Weighted clusters for the spin-1/2 XXZ model on the J₁–J₂ triangular lattice, J = (1, 0.3), Δ = 2

Spins 1/2 sit on the infinite J₁–J₂ triangular lattice. Its 2D cell has one site (A), and A(1,0) is A shifted by (1,0) cells. Each cell's six bonds form two symmetry classes:
class 1, J₁ = 1: A–A(1,0), A–A(0,1), A–A(1,−1) (first neighbours, making a connected net)
class 2, J₂ = 0.3: A–A(1,1), A–A(2,−1), A–A(1,−2) (second neighbours, making separate nets)
H = Σ J (SˣᵢSˣⱼ + SʸᵢSʸⱼ + Δ SᶻᵢSᶻⱼ) counts each bond once, with Δ = 2 and ħ = 1. Bound the ground-state energy per site, e.

Bounds are rounded outwards (lower ones down, upper ones up), and a tiny safety margin can shift even round values. Gaps and percentages come from the printed numbers.

Let t₁, t₂ be the means of ⟨SˣSˣ + SʸSʸ⟩ over each class and z₁, z₂ those of ⟨SᶻSᶻ⟩ over each class. Then e = 3t₁ + 0.9 t₂ + 6z₁ + 1.8 z₂. One bond splits by its total Sᶻ, with levels −1, 0, 0.5 in class 1; −0.3, 0, 0.15 in class 2. Term by term, e ≥ −3 × 1 − 3 × 0.3 = −3.9000.

Any state bounds e from above. These repeat a unit along the given cell vectors, perhaps with commuting or disjoint gates on top, so that interval arithmetic can evaluate them on the infinite lattice.
optimized unit | repeated by | e ≤
two unentangled spins | (1,0) (1,−2) | −0.65 + 10⁻⁶
two spins with 12 commuting gates exp(−iθSᶻSᶻ), one a bond, in local axes | (1,0) (1,−2) | −0.7522
one 16-site cluster | (4,−4) (1,3) | −0.7327
one 16-site cluster joined by three 4-site gates | (3,2) (2,−4) | −0.7544

For Anderson's cluster bound, spread one cell's total couplings, 3 for t₁, 0.9 for t₂, 6 for z₁ and 1.8 for z₂, over the matching terms in a cluster, to make an operator W. Averaged over its symmetry copies, ⟨W⟩ = e in the ground state, so e ≥ λ for its lowest eigenvalue λ. The weights can be tuned, and other terms added with weights that cancel over equivalent places, since neither changes that average. These are six of 50 clusters tried with tuned weights, each the best trade-off of bound and simplicity in its size range, except V, picked as a weaker contrast:
I, a class-1 triangle with two of its 18 neighbours: A, A(1,0), A(0,1), A(1,1), A(1,−1)
II, A with six of its twelve neighbours: A, A(1,0), A(−1,0), A(0,1), A(0,−1), A(1,−1), A(−1,1)
III, A with eight of its twelve neighbours: A, A(−1,0), A(0,−1), A(−1,1), A(1,0), A(0,1), A(1,−1), A(−1,−1), A(−2,1)
IV, a class-1 triangle with nine of its 18 neighbours: A, A(1,0), A(0,1), A(1,1), A(1,−1), A(−1,1), A(−1,0), A(0,−1), A(2,0), A(0,2), A(2,−1), A(−1,2)
V, a class-2 triangle with nine of its 22 neighbours: A, A(1,1), A(−1,2), A(1,0), A(−1,1), A(0,2), A(−1,0), A(2,0), A(1,−1), A(1,2), A(−2,2), A(−1,3)
VI, a tetrahedron with ten of its 20 neighbours: A, A(1,0), A(0,1), A(1,1), A(2,−1), A(−1,2), A(2,0), A(1,−1), A(−1,1), A(0,2), A(−1,0), A(0,−1), A(2,1), A(1,2)

The table has certified lower bounds on e, with the number of free weights in brackets. The gap is from a row's best bound to the best trial state's energy, relative to that energy's magnitude, 0.7544.
cluster | sites | bonds by class | equal weights | tuned weights | added pair terms | added four-site terms | gap | seconds
I | 5 | 7+2 | −1.0401 | −1.0218 (6) | none free | −1.0173 (10) | 35% | <0.1
II | 7 | 12+6 | −0.9356 | −0.8943 (2) | none free | −0.8943 (3) | 19% | 0.4
III | 9 | 16+9 | −0.9585 | −0.8414 (26) | −0.8343 (34) | not run | 11% | 0.9
IV | 12 | 24+15 | −0.8857 | −0.8069 (12) | −0.7995 (18) | not run | 6.0% | 5
V | 12 | 18+12 | −1.1287 | −1.0685 (4) | −1.0673 (6) | −1.0499 (50) | 39% | 16
VI | 14 | 29+19 | −0.8712 | −0.7948 (26) | −0.7883 (44) | not run | 4.5% | 35
On VI, tuned weights close 65% of the gap from −0.8712 and added pair terms 5.6%. The 9 sites of III beat the 12 of V by 0.2156.

Number the sites of II from 1 to 7. Each row's terms share its weight evenly.
for | terms | equal weight | mean in a ground state of that W | tuned weight
t₁ | 1–2, 1–3, 1–4, 1–5, 1–6, 1–7 | 1.5 | −0.093 | 2.1
t₁ | 2–4, 2–6, 3–5, 3–7, 4–7, 5–6 | 1.5 | −0.174 | 0.9
t₂ | 2–5, 2–7, 3–4, 3–6, 4–6, 5–7 | 0.9 | −0.006 | 0.9
z₁ | 1–2, 1–3, 1–4, 1–5, 1–6, 1–7 | 3 | −0.068 | 4.3
z₁ | 2–4, 2–6, 3–5, 3–7, 4–7, 5–6 | 3 | −0.090 | 1.7
z₂ | 2–5, 2–7, 3–4, 3–6, 4–6, 5–7 | 1.8 | −0.030 | 1.8
Equal weights let t₁ be −0.174 on 2–4 but −0.093 on the equivalent 1–2. Tuning gives these two terms the weights 0.15 and 0.35, and both means become −0.093 in a mixture of the tuned W's lowest states. For total Sᶻ = 1/2, 3/2, 5/2, 7/2, W's lowest levels are −0.8943, −0.7000, −0.3133, 1.9500. With these rounded weights, interval Cholesky factorization proves W ≥ −0.8944, so e ≥ −0.8944. The table's −0.8943 comes from a separate certificate, with the weights tuned to seven decimals.

The best lower bound is the table's entry for VI with added pair terms, whose certificate isn't printed. So −0.7883 ≤ e ≤ −0.7544, which is 0.1044 to 0.1383 below the unentangled state's −0.65. Diagonalizing 16 sites with periods (4,−4) (1,3) gives an uncertified −0.7725.
uncertified mean | optimum of cluster VI | best trial state | difference × coefficient in e
t₁ | −0.0796 | −0.0600 | 0.0588
t₂ | −0.0176 | −0.0006 | 0.0153
z₁ | −0.0721 | −0.0754 | −0.0198
z₂ | −0.0560 | −0.0677 | −0.0211
The last column adds up to 0.0332, which differs from cluster VI's gap of 0.0339 owing to rounding.

Retuning cluster IV, without added terms, at other values of Δ gives these bounds, beside its uncertified means:
Δ | e ≥ | t₁ | t₂ | z₁ | z₂
0.5 | −0.4909 | −0.12 | −0.07 | −0.04 | −0.01
1 | −0.5708 | −0.11 | −0.05 | −0.06 | −0.02
1.5 | −0.6801 | −0.10 | −0.03 | −0.07 | −0.05
2.5 | −0.9442 | −0.07 | −0.02 | −0.07 | −0.07
3 | −1.0885 | −0.06 | −0.02 | −0.08 | −0.07
4 | −1.3891 | −0.05 | −0.02 | −0.08 | −0.08
Used as a trial state at another Δ, the original ground state has energy e + (3z₁ + 0.9 z₂)(Δ − 2), which can't be below that row's bound. Since e ≤ −0.7544, Δ = 4 gives 3z₁ + 0.9 z₂ ≥ (−1.3891 + 0.7544)/2 ≥ −0.318 and Δ = 1 gives 3z₁ + 0.9 z₂ ≤ (−0.5708 + 0.7544)/(−1) ≤ −0.183.